Three strictly correlated electrons in a dot of 11 squares

In the continuous plane, the density ρ is constant on unit squares, listed with their lowest corners: A (1,0) 0.4, B (0,1) 0.2, C (1,1) 0.5, D (2,1) 0.2, E (1,2) 0.5, F (2,2) 0.2, G (3,2) 0.1, H (1,3) 0.4, J (2,3) 0.3, K (3,3) 0.1, L (3,4) 0.1. Pairs at distance d repel with w = 1/d. V is the least mean repulsion of any plan, a joint distribution of the 3 positions with density ρ.

Bounds on V are rounded outwards (lower ones down, upper ones up). Gaps come from the printed numbers.

With ∫rρ = (5.6, 6.8) and ∫r²ρ = 31.600, the mean d² of a pair is at most (31.600 − 77.6/3) ≈ 5.733, which would need a fixed centre of mass. As w is falling and convex in d², V ≥ 1.252.

A plan on cell centres becomes a continuous one, with the same distances, when all particles slide together across their cells. This one gives V ≤ 1.620:
probability | cells | d² | repulsion, rounded
0.1 | ACJ | 1, 10, 5 | 1.000 + 0.316 + 0.447 = 1.763
0.2 | AEJ | 4, 10, 2 | 0.500 + 0.316 + 0.707 = 1.523
0.1 | AEK | 4, 13, 5 | 0.500 + 0.277 + 0.447 = 1.224
0.1 | BDE | 4, 2, 2 | 0.500 + 0.707 + 0.707 = 1.914
0.1 | BDH | 4, 5, 5 | 0.500 + 0.447 + 0.447 = 1.394
0.1 | CEL | 1, 13, 8 | 1.000 + 0.277 + 0.354 = 1.631
0.2 | CFH | 2, 4, 2 | 0.707 + 0.500 + 0.707 = 1.914
0.1 | CGH | 5, 4, 5 | 0.447 + 0.500 + 0.447 = 1.394

For a lower bound, take any plan and round each coordinate up or down at random, independently and without bias, to a mesh of spacing h. That adds a variance of h²/6 on average, so if w″ ≤ κ the repulsion rises by at most κh²/6 for each pair and axis, or κh² in all. Lowering 1/d to (3c² − d²)/(2c³) for d < c makes κ = 2/c³. Whatever the plan, each cell's weight goes equally to its corners, giving node occupations m. So for any potential u on the nodes, the rounded plan costs at least the mesh bound, Σmu + min(repulsion − Σu), minimized over all their configurations. For h = 1 and c = 2.2, with an optimal u rounded:
y = 0, x = 1, 2: m = 0.1, 0.1; u = 0.258, 0.292
y = 1, x = 0, 1, 2, 3: m = 0.05, 0.275, 0.275, 0.05; u = 0.295, 0.507, 0.554, 0.396
y = 2, x = 0, 1, 2, 3, 4: m = 0.05, 0.3, 0.35, 0.125, 0.025; u = 0.406, 0.655, 0.732, 0.532, 0.275
y = 3, x = 1, 2, 3, 4: m = 0.225, 0.35, 0.175, 0.05; u = 0.584, 0.648, 0.49, 0.236
y = 4, x = 1, 2, 3, 4: m = 0.1, 0.175, 0.125, 0.05; u = 0.334, 0.398, 0.288, 0.118
y = 5, x = 3, 4: m = 0.025, 0.025; u = 0.081, 0
Rounded down, Σmu is 1.5304 and the minimum is −0.2399, with particles at (1, 0), (3, 2) and (1, 3).

Finer meshes, with upper bounds from sliding plans across cells of side h (the best of which stands for V in gap/V), give
h | nodes | c | mesh bound | κh², rounded up | V ≥ | V ≤ | gap/V | time
1 | 21 | 2.2 | 1.290 | 0.188 | 1.102 | 1.620 | 36% | 0.03 s
1/2 | 63 | 1.9 | 1.381 | 0.073 | 1.308 | 1.478 | 12% | 0.07 s
1/3 | 127 | 1.8 | 1.405 | 0.039 | 1.366 | 1.458 | 6.4% | 0.3 s
1/4 | 213 | 1.8 | 1.409 | 0.022 | 1.387 | 1.452 | 4.5% | 1 s
1/6 | 451 | 1.7 | 1.425 | 0.012 | 1.413 | 1.448 | 2.4% | 13 s

Averages over the finest plan (uncertified):
one electron in | the others' centre | nearest neighbour
A, around (1.5, 0.5) | (2.0, 2.9) | 1.8
B, around (0.5, 1.5) | (2.1, 2.4) | 1.9
C, around (1.5, 1.5) | (2.2, 2.8) | 1.7
D, around (2.5, 1.5) | (1.3, 2.5) | 1.8
E, around (1.5, 2.5) | (2.2, 2.2) | 1.7
F, around (2.5, 2.5) | (1.3, 2.2) | 1.7
G, around (3.5, 2.5) | (1.4, 2.4) | 2.1
H, around (1.5, 3.5) | (1.9, 1.7) | 1.8
J, around (2.5, 3.5) | (1.5, 1.4) | 1.8
K, around (3.5, 3.5) | (1.6, 2.0) | 2.3
L, around (3.5, 4.5) | (1.6, 1.9) | 2.5